Density-matrix bounds for the ozonide ion (O₃⁻) as the O1–O2 bond stretches, (7e, 6o)

The model geometry is C2v, with these bond lengths in Å: O1–O2, O2–O3 1.33. Angle: O1–O2–O3 116°. From there O1–O2 is set to r = 1.1, 1.33, 1.6, 1.9, 2.3 and 2.7 Å, the pieces moving rigidly. At each point H is the Coulomb Hamiltonian of 7 electrons in the 6 natural orbitals of a ²A″ CASSCF/STO-3G solution, with 9 inner orbitals (8 a′, 1 a″) kept full. This finite model is defined by its integrals in double precision, and its lower bounds say nothing about the continuum.

Orbitals at 1.33 Å (Cs labels; main atomic weights):
1 (a′): σ(O2–O3); O2 2p 51%, O3 2p 38%
2 (a″): π(O1–O2); O2 2p 52%, O1 2p 43%
3 (a′): σ(O1–O2); O2 2p 49%, O1 2p 46%
4 (a″): π*(O1–O2); O1 2p 56%, O2 2p 34%
5 (a′): σ*(O1–O2); O1 2p 47%, O2 2p 34%
6 (a′): σ*(O2–O3); O3 2p 56%, O2 2p 31%

E(r) is H's lowest doublet eigenvalue, in millihartree (mEh) from −221.204 hartree. The correlation energy will mean its depth below Φ, the high-spin determinant of these orbitals with most weight in that state. How do the lower bounds hold up along this path, and what do they prove about its shape?

Energy bounds are rounded outwards (lower ones down, upper ones up). The gaps and percentages that follow come from the printed numbers.

⟨H⟩ is linear in the one- and two-electron density matrices (the moments), so its minimum under conditions that every state obeys is a lower bound, here certified in interval arithmetic. The minimizing moments are called the optimum. With annihilators a, occupations n = a†a and their total N, ⟨B†B⟩ ≥ 0 for any linear combination B of monomials aa (D), a†a† (Q) or a†a (G). For aaa (T1) or a†aa (T2), the three-electron terms cancel in ⟨B†B + BB†⟩ ≥ 0. With S_z = S = 1/2, the sum rules are ⟨X(N↑ − 4)⟩ = ⟨X(N↓ − 3)⟩ = ⟨XS₊⟩ = 0 for X = 1 or a†a.

Full CI gives the trial state Ψ (²A″), which is numerically exact, so the gaps below are the lower bounds' own slack.
r | natural occupations | weight of Φ | correlation energy | E ≤
1.1 Å | 1.99 1.98 1.97 1.01 0.03 0.02 | 0.97 | 65.9 | 42.086
1.33 Å | 1.97 1.97 1.94 1.03 0.06 0.03 | 0.94 | 98.4 | −98.666
1.6 Å | 1.97 1.93 1.86 1.06 0.15 0.03 | 0.88 | 146 | −81.273
1.9 Å | 1.98 1.96 1.63 1.02 0.37 0.04 | 0.76 | 157 | −41.52
2.3 Å | 2.00 1.96 1.27 1.00 0.73 0.04 | 0.52 | 241 | −24.1
2.7 Å | 2.00 1.96 1.10 1.00 0.90 0.04 | 0.42 | 307 | −18.1
At 2.3 Å and 2.7 Å, Φ is a poor reference. It may lie well above the Hartree–Fock determinant, which would make the relative gaps there look smaller.

Lower bounds, with each gap as a share of the correlation energy:
r | DQ | DQG | DQG+T1 | DQG+T1+T2
1.1 Å | −90.7 (201%) | 38.96 (4.7%) | 41.390 (1.1%) | 42.027 (0.090%)
1.33 Å | −333 (238%) | −104.51 (5.9%) | −101.11 (2.5%) | −98.883 (0.22%)
1.6 Å | −534 (310%) | −95.55 (9.8%) | −86.34 (3.5%) | −81.710 (0.30%)
1.9 Å | −652 (389%) | −65.7 (15%) | −54.89 (8.5%) | −46.98 (3.5%)
2.3 Å | −780 (314%) | −66.7 (18%) | −58.2 (14%) | −51.5 (11%)
2.7 Å | −825 (263%) | −72.9 (18%) | −65.5 (15%) | −60.8 (14%)
mean seconds | 0.1 | 0.2 | 0.4 | 2.6

Next is the DQG optimum, uncertified. An eigenvalue is the least value of a condition's mean square over B with coefficients of norm 1 (– if above −10⁻⁵). At 1.9 Å, 2.3 Å and 2.7 Å another doublet is so close that the optimum may resemble a mixture of states.
r | DQG gap | largest difference from Ψ's occupations | T1 eigenvalue | T2 eigenvalue | gap closed by T1
1.1 Å | 3.126 | 0.0024 | −0.0029 | −0.0042 | 78%
1.33 Å | 5.844 | 0.0074 | −0.0053 | −0.0085 | 58%
1.6 Å | 14.277 | 0.042 | −0.018 | −0.024 | 65%
1.9 Å | 24.18 | 0.17 | −0.048 | −0.058 | 45%
2.3 Å | 42.6 | 0.57 | −0.047 | −0.060 | 20%
2.7 Å | 54.8 | 0.62 | −0.034 | −0.054 | 14%

At 1.33 Å, Ψ has the leading weights |222100⟩ 0.940, |211210⟩ 0.029, |220120⟩ 0.010 (digits are occupations of that point's natural orbitals, in order). The DQG optimum violates T1, for example on orbitals 1 [σ(O2–O3)], 3 [σ(O1–O2)], 5 [σ*(O1–O2)] and 6 [σ*(O2–O3)]. Take B₁ = a₆↓a₆↑a₅↓ and B₂ = a₅↓a₃↓a₁↑ (braces are anticommutators).
rounded mean of | Ψ | DQG
{B₁†, B₁} = n₅↓n₆↑n₆↓ + (1−n₅↓)(1−n₆↑)(1−n₆↓) = 1 − n₅↓ − n₆↑ − n₆↓ + n₅↓n₆↑ + n₅↓n₆↓ + n₆↑n₆↓ | 0.9582 | 0.9650
{B₂†, B₂} = n₁↑n₃↓n₅↓ + (1−n₁↑)(1−n₃↓)(1−n₅↓) | 0.0023 | −0.0006
{B₁†, B₂} = [n₅↓ + (1−n₅↓)]a†₆↑a†₆↓a₃↓a₁↑ = a†₆↑a†₆↓a₃↓a₁↑ | −0.0322 | −0.0389
The last column's −0.0006 for B₂ is already impossible, and the cross term makes it worse. For B = B₁ + 15B₂, ⟨B†B + BB†⟩ = 0.9650 − 225×0.0006 − 30×0.0389 = −0.3370, against 0.5097 in Ψ. Alone, this 2×2 block gives E ≥ −104.47, closing 0.7% of the gap.

That optimum also violates T2, for example on orbitals 3 [σ(O1–O2)], 5 [σ*(O1–O2)] and 6 [σ*(O2–O3)]. Take B₁ = a†₆↑a₅↓a₃↓ and B₂ = a†₅↑a₅↓a₃↓.
rounded mean of | Ψ | DQG
{B₁†, B₁} = n₃↓n₅↓(1−n₆↑) + (1−n₃↓)(1−n₅↓)n₆↑ = n₆↑ + n₃↓n₅↓ − n₃↓n₆↑ − n₅↓n₆↑ | 0.0031 | 0.0008
{B₂†, B₂} = n₃↓(1−n₅↑)n₅↓ + (1−n₃↓)n₅↑(1−n₅↓) | 0.0021 | 0.0003
{B₁†, B₂} = −[n₃↓n₅↓ − (1−n₃↓)(1−n₅↓)]a†₅↑a₆↑ = (1 − n₃↓ − n₅↓)a†₅↑a₆↑ | 0.0012 | 0.0022
In the last column the cross term's size exceeds the Cauchy–Schwarz limit √(0.0008×0.0003) = 0.0005. For B = B₁ − B₂, ⟨B†B + BB†⟩ = 0.0008 + 0.0003 − 2×0.0022 = −0.0033, against 0.0028 in Ψ. Alone, this 2×2 block gives E ≥ −104.48, closing 0.5% of the gap.

At 2.7 Å, where the DQG gap is largest in mEh, Ψ has the leading weights |222100⟩ 0.419, |220120⟩ 0.321, |221110⟩ 0.239. The DQG optimum violates T1, for example on orbitals 3 [σ(O1–O2)], 4 [O1 2pπ] and 5 [σ*(O1–O2)]. Take B₁ = a₅↓a₄↓a₄↑ and B₂ = a₄↓a₄↑a₃↓.
rounded mean of | Ψ | DQG
{B₁†, B₁} = n₄↑n₄↓n₅↓ + (1−n₄↑)(1−n₄↓)(1−n₅↓) = 1 − n₄↑ − n₄↓ − n₅↓ + n₄↑n₄↓ + n₄↑n₅↓ + n₄↓n₅↓ | 0.000 | 0.086
{B₂†, B₂} = n₃↓n₄↑n₄↓ + (1−n₃↓)(1−n₄↑)(1−n₄↓) | 0.000 | 0.079
{B₁†, B₂} = [n₄↑n₄↓ − (1−n₄↑)(1−n₄↓)]a†₅↓a₃↓ = −(1 − n₄↑ − n₄↓)a†₅↓a₃↓ | 0.000 | −0.113
In the last column the cross term's size exceeds the Cauchy–Schwarz limit √(0.086×0.079) = 0.082. For B = B₁ + B₂, ⟨B†B + BB†⟩ = 0.086 + 0.079 − 2×0.113 = −0.061, against 0.000 in Ψ. Alone, this 2×2 block gives E ≥ −72.2, closing 1.3% of the gap.

That optimum also violates T2, for example on orbitals 1 [π*(O2–O3)], 3 [σ(O1–O2)], 4 [O1 2pπ] and 5 [σ*(O1–O2)]. Take B₁ = a†₄↑a₃↓a₁↓ and B₂ = a†₄↑a₅↓a₁↓.
rounded mean of | Ψ | DQG
{B₁†, B₁} = n₁↓n₃↓(1−n₄↑) + (1−n₁↓)(1−n₃↓)n₄↑ = n₄↑ + n₁↓n₃↓ − n₁↓n₄↑ − n₃↓n₄↑ | 0.001 | 0.092
{B₂†, B₂} = n₁↓(1−n₄↑)n₅↓ + (1−n₁↓)n₄↑(1−n₅↓) | 0.001 | 0.074
{B₁†, B₂} = [n₁↓(1−n₄↑) − (1−n₁↓)n₄↑]a†₃↓a₅↓ = (n₁↓ − n₄↑)a†₃↓a₅↓ | 0.000 | 0.116
In the last column the cross term's size exceeds the Cauchy–Schwarz limit √(0.092×0.074) = 0.083. For B = B₁ − B₂, ⟨B†B + BB†⟩ = 0.092 + 0.074 − 2×0.116 = −0.066, against 0.002 in Ψ. Alone, this 2×2 block gives E ≥ −72.5, closing 0.7% of the gap.

One point's lower bound and another's upper bound enclose E(2.7 Å) − E(1.33 Å), which the trial energies put at 80.566.
conditions | at least | at most | width over that
DQG | −72.9 − (−98.666) = 25.766 | −18.1 − (−104.51) = 86.41 | 75%
DQG+T1 | −65.5 − (−98.666) = 33.166 | −18.1 − (−101.11) = 83.01 | 62%
DQG+T1+T2 | −60.8 − (−98.666) = 37.866 | −18.1 − (−98.883) = 80.783 | 53%
DQG proves that 1.33 Å is the lowest of these points in this orbital space, whereas DQ cannot rule out 1.6 Å, 1.9 Å, 2.3 Å or 2.7 Å.